Density-matrix bounds for NCl₂⁻ as Cl1–N–Cl2 bends, (4e, 4o)

The model geometry is C2v, with these bond lengths in Å: each N–Cl 1.83. Angle: Cl1–N–Cl2 106°. From there the angle Cl1–N–Cl2 is set to θ = 90°, 105°, 120°, 135°, 150°, 165° and 180°. At each point H is the Coulomb Hamiltonian of 4 electrons in the 4 natural orbitals of a ¹A₁ CASSCF/def2-SVP solution, with 19 inner orbitals (8 a₁, 2 a₂, 3 b₁, 6 b₂) kept full. This finite model is defined by its integrals in double precision, and its lower bounds say nothing about the continuum.

Orbitals at 105° (C2v labels; main atomic weights):
1 (b₂): σ(N–Cl); Cl 3p 65%, N 2p 34%
2 (a₁): σ(N–Cl); Cl 3p 51%, N 2p 45%
3 (a₁): σ*(N–Cl); N 2p 50%, Cl 3p 35%
4 (b₂): σ*(N–Cl); N 2p 61%, Cl 3p 33%

E(θ) is H's lowest singlet eigenvalue, in millihartree (mEh) from −972.997 hartree. The correlation energy will mean its depth below the restricted Hartree–Fock solution of H that is reached from Φ, the closed-shell determinant of these orbitals with most weight in that state. How do the lower bounds hold up along this path, and do MP2 or coupled cluster fall below them?

Energy bounds are rounded outwards (lower ones down, upper ones up), and MP2, CCSD and CCSD(T) energies towards E. The bounds' gaps, and the percentages that follow, come from the printed numbers, and are rounded up where marked ≤.

⟨H⟩ is linear in the one- and two-electron density matrices (the moments), so its minimum under conditions that every state obeys is a lower bound, here certified in interval arithmetic. The minimizing moments are called the optimum. With annihilators a, occupations n = a†a and their total N, ⟨B†B⟩ ≥ 0 for any linear combination B of monomials aa (D), a†a† (Q) or a†a (G). For aaa (T1) or a†aa (T2), the three-electron terms cancel in ⟨B†B + BB†⟩ ≥ 0. The moments are spin-invariant, and obey the sum rules ⟨X(N − 4)⟩ = ⟨XS_z⟩ = 0 for X = 1 or a†a.

Full CI gives the trial state Ψ (¹A₁), which is numerically exact, so the gaps below are the lower bounds' own slack.
θ | natural occupations | weight of Φ | correlation energy | E ≤
90° | 1.95 1.94 0.06 0.05 | 0.95 | 57.3 | −40.073
105° | 1.95 1.94 0.06 0.05 | 0.95 | 56.0 | −56.747
120° | 1.95 1.93 0.07 0.05 | 0.94 | 56.6 | −48.259
135° | 1.95 1.92 0.08 0.05 | 0.93 | 59.0 | −25.937
150° | 1.95 1.88 0.11 0.05 | 0.92 | 63.4 | 5.642
165° | 1.94 1.81 0.18 0.06 | 0.88 | 70.9 | 43.015
180° | 1.93 1.00 1.00 0.07 | 0.47 | 116 | 76.982

Lower bounds, with each gap as a share of the correlation energy:
θ | DQ | DQG | DQG+T1 | DQG+T1+T2
90° | −138.0 (171%) | −41.815 (3.0%) | −40.767 (1.2%) | −40.271 (0.35%)
105° | −145.8 (159%) | −58.398 (2.9%) | −57.322 (1.0%) | −56.878 (0.23%)
120° | −131.6 (147%) | −49.931 (3.0%) | −48.742 (0.85%) | −48.342 (0.15%)
135° | −104.7 (133%) | −27.725 (3.0%) | −26.319 (0.65%) | −25.980 (0.073%)
150° | −67.3 (115%) | 3.668 (3.1%) | 5.346 (0.47%) | 5.630 (0.019%)
165° | −19.6 (88%) | 41.082 (2.7%) | 42.756 (0.37%) | 43.012 (0.0042%)
180° | 29.4 (41%) | 75.680 (1.1%) | 76.897 (0.073%) | 76.981 (≤ 0.00087%)
mean seconds | 0.02 | 0.05 | 0.06 | 0.1

Next is the DQG optimum, uncertified. An eigenvalue is the least value of a condition's mean square over B with coefficients of norm 1 (– if above −10⁻⁵).
θ | DQG gap | largest difference from Ψ's occupations | T1 eigenvalue | T2 eigenvalue | gap closed by T1
90° | 1.742 | 0.0038 | −0.0027 | −0.0045 | 60%
105° | 1.651 | 0.0038 | −0.0028 | −0.0046 | 65%
120° | 1.672 | 0.0042 | −0.0030 | −0.0049 | 71%
135° | 1.788 | 0.0054 | −0.0035 | −0.0056 | 79%
150° | 1.974 | 0.0058 | −0.0042 | −0.0064 | 85%
165° | 1.933 | 0.0039 | −0.0054 | −0.0081 | 87%
180° | 1.302 | 0.0014 | −0.0028 | −0.0035 | 93%

At 105°, Ψ has the leading weights |2200⟩ 0.946, |1111⟩ 0.024, |2020⟩ 0.015 (digits are occupations of that point's natural orbitals, in order). The DQG optimum violates T1, for example on orbitals 1 [σ(N–Cl)] and 3, 4 [σ*(N–Cl)]. Take B₁ = a₃↓a₃↑a₁↑ and B₂ = a₄↓a₄↑a₁↑ (braces are anticommutators).
rounded mean of | Ψ | DQG
{B₁†, B₁} = n₁↑n₃↑n₃↓ + (1−n₁↑)(1−n₃↑)(1−n₃↓) = 1 − n₁↑ − n₃↑ − n₃↓ + n₁↑n₃↑ + n₁↑n₃↓ + n₃↑n₃↓ | 0.0234 | 0.0287
{B₂†, B₂} = n₁↑n₄↑n₄↓ + (1−n₁↑)(1−n₄↑)(1−n₄↓) | 0.0055 | 0.0049
{B₁†, B₂} = [n₁↑ + (1−n₁↑)]a†₃↑a†₃↓a₄↓a₄↑ = a†₃↑a†₃↓a₄↓a₄↑ | 0.0113 | 0.0136
In the last column the cross term's size exceeds the Cauchy–Schwarz limit √(0.0287×0.0049) = 0.0119. For B = B₁ − 2B₂, ⟨B†B + BB†⟩ = 0.0287 + 4×0.0049 − 4×0.0136 = −0.0061, against 0.0002 in Ψ. Alone, this 2×2 block gives E ≥ −58.311, closing 5.3% of the gap.

At 150°, where the DQG gap is largest in mEh, Ψ has the leading weights |2200⟩ 0.918, |2020⟩ 0.038, |1111⟩ 0.029. The DQG optimum violates T1, for example on orbitals 1 [σ(N–Cl)], 2 [nonbonding] and 3, 4 [σ*(N–Cl)]. Take B₁ = a₄↑a₃↓a₃↑, B₂ = a₄↑a₂↓a₂↑ and B₃ = a₃↑a₂↓a₁↑.
rounded mean of | Ψ | DQG
{B₁†, B₁} = n₃↑n₃↓n₄↑ + (1−n₃↑)(1−n₃↓)(1−n₄↑) = 1 − n₃↑ − n₃↓ − n₄↑ + n₃↑n₃↓ + n₃↑n₄↑ + n₃↓n₄↑ | 0.9191 | 0.9203
{B₂†, B₂} = n₂↑n₂↓n₄↑ + (1−n₂↑)(1−n₂↓)(1−n₄↑) | 0.0446 | 0.0488
{B₃†, B₃} = n₁↑n₂↓n₃↑ + (1−n₁↑)(1−n₂↓)(1−n₃↑) | 0.0170 | 0.0150
{B₁†, B₂} = [n₄↑ + (1−n₄↑)]a†₃↑a†₃↓a₂↓a₂↑ = a†₃↑a†₃↓a₂↓a₂↑ | −0.1886 | −0.2010
{B₁†, B₃} = [n₃↑ + (1−n₃↑)]a†₃↓a†₄↑a₂↓a₁↑ = a†₃↓a†₄↑a₂↓a₁↑ | 0.0912 | 0.0885
{B₂†, B₃} = [n₂↓ + (1−n₂↓)]a†₂↑a†₄↑a₃↑a₁↑ = a†₂↑a†₄↑a₃↑a₁↑ | −0.0255 | −0.0273
For B = B₁ + 6B₂ + 5B₃, the last column gives ⟨B†B + BB†⟩ = 0.9203 + 36×0.0488 + 25×0.0150 − 12×0.2010 + 10×0.0885 − 60×0.0273 = −0.1129, against 0.0685 in Ψ. Alone, this 3×3 block gives E ≥ 4.192, closing 27% of the gap.

At 180°, Ψ has the leading weights |2200⟩ 0.473, |2020⟩ 0.473, |1111⟩ 0.042. The DQG optimum violates T1, for example on orbitals 1 [σ(N–Cl)] and 2, 3, 4 [σ*(N–Cl)]. Take B₁ = a₂↑a₁↓a₁↑, B₂ = a₄↓a₄↑a₂↑ and B₃ = a₄↑a₃↓a₁↑.
rounded mean of | Ψ | DQG
{B₁†, B₁} = n₁↑n₁↓n₂↑ + (1−n₁↑)(1−n₁↓)(1−n₂↑) = 1 − n₁↑ − n₁↓ − n₂↑ + n₁↑n₁↓ + n₁↑n₂↑ + n₁↓n₂↑ | 0.4789 | 0.4830
{B₂†, B₂} = n₂↑n₄↑n₄↓ + (1−n₂↑)(1−n₄↑)(1−n₄↓) | 0.4789 | 0.4830
{B₃†, B₃} = n₁↑n₃↓n₄↑ + (1−n₁↑)(1−n₃↓)(1−n₄↑) | 0.0281 | 0.0227
{B₁†, B₂} = [n₂↑ + (1−n₂↑)]a†₁↑a†₁↓a₄↓a₄↑ = a†₁↑a†₁↓a₄↓a₄↑ | −0.1049 | −0.1236
{B₁†, B₃} = [n₁↑ + (1−n₁↑)]a†₁↓a†₂↑a₄↑a₃↓ = a†₁↓a†₂↑a₄↑a₃↓ | −0.0906 | −0.0865
{B₂†, B₃} = −[n₄↑ + (1−n₄↑)]a†₂↑a†₄↓a₃↓a₁↑ = −a†₂↑a†₄↓a₃↓a₁↑ | 0.0906 | 0.0865
For B = B₁ − B₂ + 6B₃, the last column gives ⟨B†B + BB†⟩ = 0.4830 + 0.4830 + 36×0.0227 + 2×0.1236 − 12×0.0865 − 12×0.0865 = −0.0456, against 0.0048 in Ψ. Alone, this 3×3 block gives E ≥ 76.242, closing 43% of the gap.

MP2, CCSD (iterated from the CISD amplitudes) and CCSD(T) are floating-point values for the same H, on the restricted Hartree–Fock solution that Φ relaxes to. A value below a lower bound is marked with the first rung that shows it. Unmarked values lie above E.
θ | HOMO–LUMO gap (hartree) | MP2 | CCSD | CCSD(T)
90° | 0.74 | −23.1 | −39.39 | −39.964
105° | 0.70 | −39.5 | −56.18 | −56.668
120° | 0.65 | −30.1 | −47.79 | −48.200
135° | 0.58 | −5.7 | −25.55 | −25.894
150° | 0.50 | 29.6 | 5.96 | 5.660
165° | 0.42 | 73.9 | 43.28 | 42.952 < DQG+T1+T2
180° | 0.27 | 156.1 | 73.6 < DQG | 46.0 < DQG
CCSD(T) is below this H's exact energy at 165° and 180°, at 180° by at least 76.981 − 46.0 = 30.981 mEh (27% of the correlation energy). CCSD is below this H's exact energy at 180°, by at least 76.981 − 73.6 = 3.381 mEh (2.9% of the correlation energy).

One point's lower bound and another's upper bound enclose E(180°) − E(105°), which the trial energies put at 133.729.
conditions | at least | at most | width over that
DQG | 75.680 − (−56.747) = 132.427 | 76.982 − (−58.398) = 135.38 | 2.2%
DQG+T1 | 76.897 − (−56.747) = 133.644 | 76.982 − (−57.322) = 134.304 | 0.49%
DQG+T1+T2 | 76.981 − (−56.747) = 133.728 | 76.982 − (−56.878) = 133.86 | 0.099%
DQG proves that 105° is the lowest of these points in this orbital space, whereas DQ cannot rule out 90°, 120°, 135° or 150°.